Exactly solvable pieces for the spin-1/2 Heisenberg model on the deltoidal trihexagonal lattice, J = (1, 1)

Spins 1/2 sit on the infinite deltoidal trihexagonal lattice (the dual of the tiling 3.4.6.4). Its 2D cell has six sites (A, B1 to B3, C1, C2), and B1(−1,1) is B1 shifted by (−1,1) cells. Each cell's twelve bonds form two symmetry classes:
class 1, J₁ = 1: A–B1, A–B1(−1,1), A–B2, A–B2(−1,0), A–B3, A–B3(0,1) (making a connected net)
class 2, J₂ = 1: B1–C1, B1–C2, B2–C1(0,1), B2–C2, B3–C1, B3–C2(−1,0) (making a connected net)
H = Σ J Sᵢ·Sⱼ counts each bond once, with ħ = 1. Bound the ground-state energy per site, e.

Decimal bounds are rounded outwards (lower ones down, upper ones up). Gaps and percentages come from the printed numbers.

Let cₖ be the mean of ⟨S·S⟩ over class k. The classes have 1 and 1 bonds per site, so e = c₁ + c₂. An operator inequality on a small piece, averaged over its symmetry copies, constrains c₁ and c₂ in any state. Minimizing e under such constraints gives a lower bound. A piece's sites are numbered as listed, and a sum of spins shares its letter with its quantum number.

Single bonds allow −3/4 ≤ c₁, c₂ ≤ 1/4, so e ≥ −3/2, with the optimum c = (−3/4, −3/4).

Stars.
(a) On the four-arm star {B1, A, C1, C2, A(1,−1)}, K = S₂+S₃+S₄+S₅ and T = S₁+K give S₁·K = (1/2)T(T+1) − (1/2)K(K+1) − 3/8, with minimum −3/2 at (K, T) = (2, 3/2) (next −1 at (1, 1/2), then 0 at (0, 1/2)). Its bonds 1–2, 1–5 (class 1) and 1–3, 1–4 (class 2) give 2c₁ + 2c₂ ≥ −3/2, which the last optimum's −3 violates.
By (a), e = (1/2)(2c₁ + 2c₂) ≥ −3/4, now at c = (−1/3, −5/12).

Complete multipartite pieces.
(b) On the square {A, C1, B1, B3} (opposite corners first), K = S₁+S₂, L = S₃+S₄ and T = K+L give K·L = (1/2)T(T+1) − (1/2)L(L+1) − (1/2)K(K+1), with minimum −2 at (K, L, T) = (1, 1, 0) (next −1 at (1, 1, 1)). Its bonds 1–3, 1–4 (class 1) and 2–3, 2–4 (class 2) give 2c₁ + 2c₂ ≥ −2, which the last optimum's −3/2 satisfies.
They gain nothing, as c = (−1/3, −5/12) still satisfies the one inequality kept for these pieces.

Trial states give upper bounds.
Put B1, B2 and B3 down and A, C1 and C2 up in every cell. Then 6 of 6 and 6 of 6 bonds are antiparallel, so c = (−1/4, −1/4) and e ≤ −1/2 = −0.5.
On each antiparallel bond, with i up and j down, now apply exp(−2iθ SˣᵢSʸⱼ), and write s = sin θ, u = cos θ. These gates commute, and a partner of spin S shortens a site's mean spin by u^(2S). Summing 2S over a site's partners gives m = 6 (A), 4 (B1, B2, B3) and 3 (C1, C2). With g = uᵐ⁻¹, a gated bond's ⟨S·S⟩ is multiplied by gᵢgⱼ + s(gᵢ + gⱼ):
  c₁ = −(1/4)u⁸ − (1/4)su³ − (1/4)su⁵
  c₂ = −(1/4)u⁵ − (1/4)su² − (1/4)su³
At s = 0.25, c ≈ (−0.3030, −0.3281) and e ≤ −0.6311.
Or isolate the square {A, C2, B1, B2} and the bond {B3, C1}, repeated in every cell. Rotation-averaged ground states make all other bonds vanish. On {A, C2, B1, B2}, the levels are those of (b). So e ≤ (−2 − 3/4)/6 = −11/24 < −0.4583.

Each row keeps the pieces above it, except in the last column. Gaps run from the exact fractions above to the −0.6311 of the gated state, relative to its magnitude.
pieces added | inequalities kept for these pieces (the strongest for each left side) | e ≥ | gap | e ≥ from these and single bonds
single bonds | 4 | −1.5000 | 138% | −1.5000
stars | 5 | −0.7500 | 19% | −0.7500
complete multipartite pieces | 1 | −0.7500 | 19% | −1.0000
The last column also rests on:
  for complete multipartite pieces, e = (1/2)(2c₁ + 2c₂) ≥ −1
Of the inequalities kept in all rows together, four aren't printed above, as no bound in the table needs them.

So −0.7500 ≤ e ≤ −0.6311. With e ≤ −0.6311, the inequalities above force c₁ ≤ 0.119; c₂ ≤ 0.119.